A sum of squares for a multi-spin Ising model in a transverse field on an infinite three-leg ladder

Each site has a spin ½ with Pauli matrices X, Y, Z, and a string is a product of these. H is the sum of h over all shifts of the site numbers by multiples of 3. Enclose the ground-state energy per cell, e₀, for
  (a) h = −Z₁Z₂Z₄Z₅ − Z₂Z₃Z₅Z₆ − X₁ − X₂ − X₃
  (b) h = −Z₁Z₂Z₄Z₅ − Z₂Z₃Z₅Z₆ − 2X₁ − 2X₂ − 2X₃

Bounds are rounded outwards (lower ones down, upper ones up). Unless stated otherwise, percentages come from the rounded numbers as printed.

(a) Giving each term its own lowest eigenvalue, e₀ ≥ −5. The aim is to write the energy as a constant plus squares A†A, whose means cannot be negative. H is unchanged by shifts. Average the ground state over them, and write ≃ between operators that then have equal means. In A†A, two strings with real coefficients leave a cross term only if they commute, and a relative factor i reverses that. Take
  A₁ = 4 − 3X₄ − iZ₁Z₂Z₄Y₅ − 2iZ₂Z₃Y₅Z₆ + 3iZ₂Z₃Z₅Y₆ − 2Z₁Z₃Z₄Z₆
    A₁†A₁ = 43 − 24X₄ − 12Z₁Z₃Z₄Z₆ + 6Z₁Z₂Y₄Y₅ − 12X₅X₆ − 12Z₁Z₂Z₄Z₅X₆ ≃ 43 − 24X₁ − 12Z₁Z₃Z₄Z₆ + 6Z₁Z₂Y₄Y₅ − 12X₂X₃ − 12Z₁Z₂Z₄Z₅X₆
  A₂ = 5 − 2Z₁Z₂Z₄Z₅ − 2Z₂Z₃Z₅Z₆ − 2X₅ − 2X₆ + iZ₁Z₂Y₄Z₅
    A₂†A₂ = 42 − 20Z₁Z₂Z₄Z₅ − 20Z₂Z₃Z₅Z₆ − 20X₅ − 20X₆ + 8Z₁Z₃Z₄Z₆ + 8Z₁Z₂Z₄Z₅X₆ − 4X₄ + 8X₅X₆ − 4Z₁Z₂Y₄Y₅ ≃ 42 − 20Z₁Z₂Z₄Z₅ − 20Z₂Z₃Z₅Z₆ − 20X₂ − 20X₃ + 8Z₁Z₃Z₄Z₆ + 8Z₁Z₂Z₄Z₅X₆ − 4X₁ + 8X₂X₃ − 4Z₁Z₂Y₄Y₅
Let W = 2A₁†A₁ + 3A₂†A₂, and compare it with the energy term by term:
operator | coefficient in W | in 60h
Z₁Z₂Z₄Z₅ | 3·(−20) = −60 | −60
Z₂Z₃Z₅Z₆ | 3·(−20) = −60 | −60
X₁ | 2·(−24) + 3·(−4) = −60 | −60
X₂ | 3·(−20) = −60 | −60
X₃ | 3·(−20) = −60 | −60
Z₁Z₃Z₄Z₆ | 2·(−12) + 3·8 = 0 | 0
Z₁Z₂Y₄Y₅ | 2·6 + 3·(−4) = 0 | 0
X₂X₃ | 2·(−12) + 3·8 = 0 | 0
Z₁Z₂Z₄Z₅X₆ | 2·(−12) + 3·8 = 0 | 0
1 | 2·43 + 3·42 = 212 | 0
So 60h ≃ W − 212. As ⟨W⟩ ≥ 0, e₀ ≥ −53/15 ≥ −3.5334.

For an upper bound, start from the state with X₁ = X₂ = X₃ = X₄ = X₅ = X₆ = 1, repeated every six sites. With c = cos θ and s = sin θ, U = exp(iθG/2) has U†PU = cP + i·sPG if P anticommutes with G. Apply U, with all its repeats, in turn for
  G = Z₄Z₅Z₇Y₈, c₁ = 24/25, s₁ = 7/25
  G = Z₂Z₃Z₅Y₆, c₂ = 24/25, s₂ = 7/25
  G = Z₅Y₆Z₈Z₉, c₃ = 24/25, s₃ = 7/25
Only products of the fixed strings have nonzero means in the starting state, so ⟨Z₁Z₂Z₄Z₅⟩ = 0, ⟨Z₂Z₃Z₅Z₆⟩ = s₂c₃ = 168/625, ⟨X₁⟩ = ⟨X₄⟩ = c₁ = 24/25, ⟨X₂⟩ = ⟨X₅⟩ = c₁c₂c₃ = 13824/15625, ⟨X₃⟩ = ⟨X₆⟩ = c₂c₃ = 576/625, ⟨Z₄Z₅Z₇Z₈⟩ = s₁ = 7/25, ⟨Z₅Z₆Z₈Z₉⟩ = c₂s₃ = 168/625. The terms of h and of its shift by 3 give e₀ ≤ [−168/625 − 24/25 − 13824/15625 − 576/625 − 7/25 − 168/625 − 24/25 − 13824/15625 − 576/625]/2 ≤ −3.1751.

Hence −3.5334 ≤ e₀ ≤ −3.1751, a gap of 11% of the trial energy's depth below the spectrum's mean (at 0). A ring of 12 sites gives −3.283 (uncertified). Of the unrounded lower bound's slack in that ring, in shares rounded to add up, the squares in turn hold 50%, 50%.

(b) Term by term, e₀ ≥ −8. Average as before. Take
  A₁ = 4 − Z₁Z₂Z₄Z₅ − 2X₁ − 2X₅
    A₁² = 25 − 8Z₁Z₂Z₄Z₅ − 16X₁ − 16X₅ + 8X₁X₅ ≃ 25 − 8Z₁Z₂Z₄Z₅ − 16X₁ − 16X₂ + 8X₁X₅
  A₂ = 3X₁ − 3X₅ − iZ₂Z₃Y₅Z₆
    A₂†A₂ = 19 − 18X₁X₅ − 6Z₂Z₃Z₅Z₆
  A₃ = 3 − Z₂Z₃Z₅Z₆ − 3X₆
    A₃² = 19 − 6Z₂Z₃Z₅Z₆ − 18X₆ ≃ 19 − 6Z₂Z₃Z₅Z₆ − 18X₃
Let W = 9A₁² + 4A₂†A₂ + 8A₃²:
operator | in W | in 72h
Z₁Z₂Z₄Z₅ | 9·(−8) = −72 | −72
Z₂Z₃Z₅Z₆ | 4·(−6) + 8·(−6) = −72 | −72
X₁ | 9·(−16) = −144 | −144
X₂ | 9·(−16) = −144 | −144
X₃ | 8·(−18) = −144 | −144
X₁X₅ | 9·8 + 4·(−18) = 0 | 0
1 | 9·25 + 4·19 + 8·19 = 453 | 0
So 72h ≃ W − 453. Thus e₀ ≥ −151/24 ≥ −6.2917.

For an upper bound, take the state with X₁ = X₂ = X₃ = 1, repeated every three sites. Only products of the fixed strings have nonzero means, so ⟨Z₁Z₂Z₄Z₅⟩ = ⟨Z₂Z₃Z₅Z₆⟩ = 0. This gives ⟨h⟩ = −2 − 2 − 2 = −6.

Hence −6.2917 ≤ e₀ ≤ −6, a gap of 4.9% of the trial energy's depth below the spectrum's mean (at 0). A ring of 12 sites gives −6.129. The squares hold 37%, 28%, 35%.